Completing the square for H₅⁴⁺ as a piece of the body-centred cubic lattice

Nuclei 1–5, each of charge 1, are fixed at (0,0,1), (0,2,1), (1,1,0), (2,0,1) and (2,2,1), in units of 2.5/√3. An electron in ℝ³, at distances r₁, …, r₅ from them, has H = −½Δ − 1/r₁ − … − 1/r₅ in atomic units. We bound its ground energy E from below by an inequality that holds point by point.

Bounds are rounded outwards (lower ones down, upper ones up). Gaps, and the percentages of them closed, come from the printed numbers.

For any real vector field F, ‖∇ψ + Fψ‖² ≥ 0 shows that E is at least the infimum of W = V + ½div F − ½|F|², V being H's potential. With unit vectors uᵢ pointing away from the nuclei, div uᵢ = 2/rᵢ. So F = u₁ + u₂ + u₃ + u₄ + u₅ cancels V exactly, but reaches |F| = 5 far away and proves only E ≥ −12.5.

The point group C₄v makes the sites within {1,2,4,5} equivalent. The distances are
site | to 1 | to 2 | to 3 | to 4 | to 5
1 | 0 | 2.89 | 2.5 | 2.89 | 4.08
3 | 2.5 | 2.5 | 0 | 2.5 | 2.5

Keep those cusps but let F = Σ fᵢuᵢ weaken with tᵢ = rᵢ/(rᵢ + 2.5). Then V + ½div F = Σ [(fᵢ − Zᵢ)/rᵢ + ½uᵢ·∇fᵢ], Zᵢ being the charges. Tuning the coefficients, and then searching among round ones nearby, gives
f₁ = 1 − 1.6t₁ − 3.6t₁² + 3t₁(t₂+t₄) + 0.8t₁t₃ − 2.7t₁t₅,
f₃ = 1 − 3.1t₃ − 3t₃² + 1.8t₃(t₁+t₂+t₄+t₅),
and the others by symmetry. Far away every t is 1, so Σ fᵢ = 4×(−0.1) + 2.1 = 1.7 and W = −1.445. At some nearer points, in floating point, with W from the two rounded columns before it:
point | all tᵢ | all fᵢ | V + ½div F | ½F² | W
centroid | 0.45 0.45 0.32 0.45 0.45 | 0.33 0.33 0.75 0.33 0.33 | −2.171 | 0.159 | −2.330
midway 1–3 | 0.33 0.49 0.33 0.49 0.56 | 0.63 0.15 0.75 0.15 0.27 | −2.050 | 0.124 | −2.174
midway 1–2 | 0.37 0.37 0.45 0.56 0.56 | 0.53 0.53 0.50 0.17 0.17 | −1.968 | 0.285 | −2.253
midway 1–5 | 0.45 0.45 0.37 0.45 0.45 | 0.35 0.35 0.65 0.35 0.35 | −2.127 | 0.210 | −2.337
2.5 beyond 1, seen from the centroid | 0.50 0.67 0.66 0.67 0.72 | 0.58 −0.06 0.68 −0.06 0.25 | −0.816 | 0.972 | −1.788
At a nucleus W stays finite, but can depend on the direction of approach: −2.07 ± 0.14 at 1 and −2.06 ± 0.10 at 3. The lowest value that a search finds is −2.342, at the distances 3.0, 3.0, 0.58, 2.6, 2.6 from the nuclei. Points prove nothing between them, so interval arithmetic covers space, up to symmetry, with about 40000 boxes, and proves W ≥ −2.35 in all of them and beyond. Hence E ≥ −2.35.

W is concave in the coefficients, so tuning them is a convex problem. The proved floors below come from unrounded coefficients, tuned with a penalty on their size and a margin far away to spare boxes; the last column is the optimum without those, on sample points and uncertified. If ten million boxes give no proof, the penalty is raised, and the table counts only the last try. Gaps are measured from the top of −2.2425 ≤ E ≤ −2.2408, which 18 Sturmian shells give in 2.4 s.
terms in fᵢ | coefficients | E ≥ | gap/(−E) | boxes | time | optimum
tᵢ | 2 | −3.53 | 58% | 2000 | 0.2 s | −3.48
up to tᵢ² | 4 | −3.48 | 55% | 2000 | 0.3 s | −3.45
up to tᵢ⁴ | 8 | −2.54 | 13% | 20000 | 0.4 s | −2.51
up to tᵢ², tᵢtⱼ | 8 | −2.321 | 3.6% | 100000 | 0.7 s | −2.318
up to tᵢ³, tᵢtⱼ | 10 | −2.299 | 2.6% | 600000 | 3.5 s | −2.297
up to tᵢ⁴, tᵢtⱼ, tᵢ²tⱼ, tᵢtⱼ² | 20 | −2.274 | 1.5% | 500000 | 2.6 s | −2.272

From the optimum −3.45, two more powers of tᵢ close 78% of the gap, and the products tᵢtⱼ instead close 94%. In the second row, 78% of the optimum's Lagrange multipliers sit within 0.125 of {1,2,4,5}, where W swings over −3.21 ± 0.24 with the direction. With the products that swing is ± 0.11. Leaving out one product and its symmetric partners lowers the optimum −2.318 to −2.540 for t₁t₃ (2.5 apart), −2.378 for t₁t₂ (2.89 apart) and −2.371 for t₁t₅ (4.08 apart).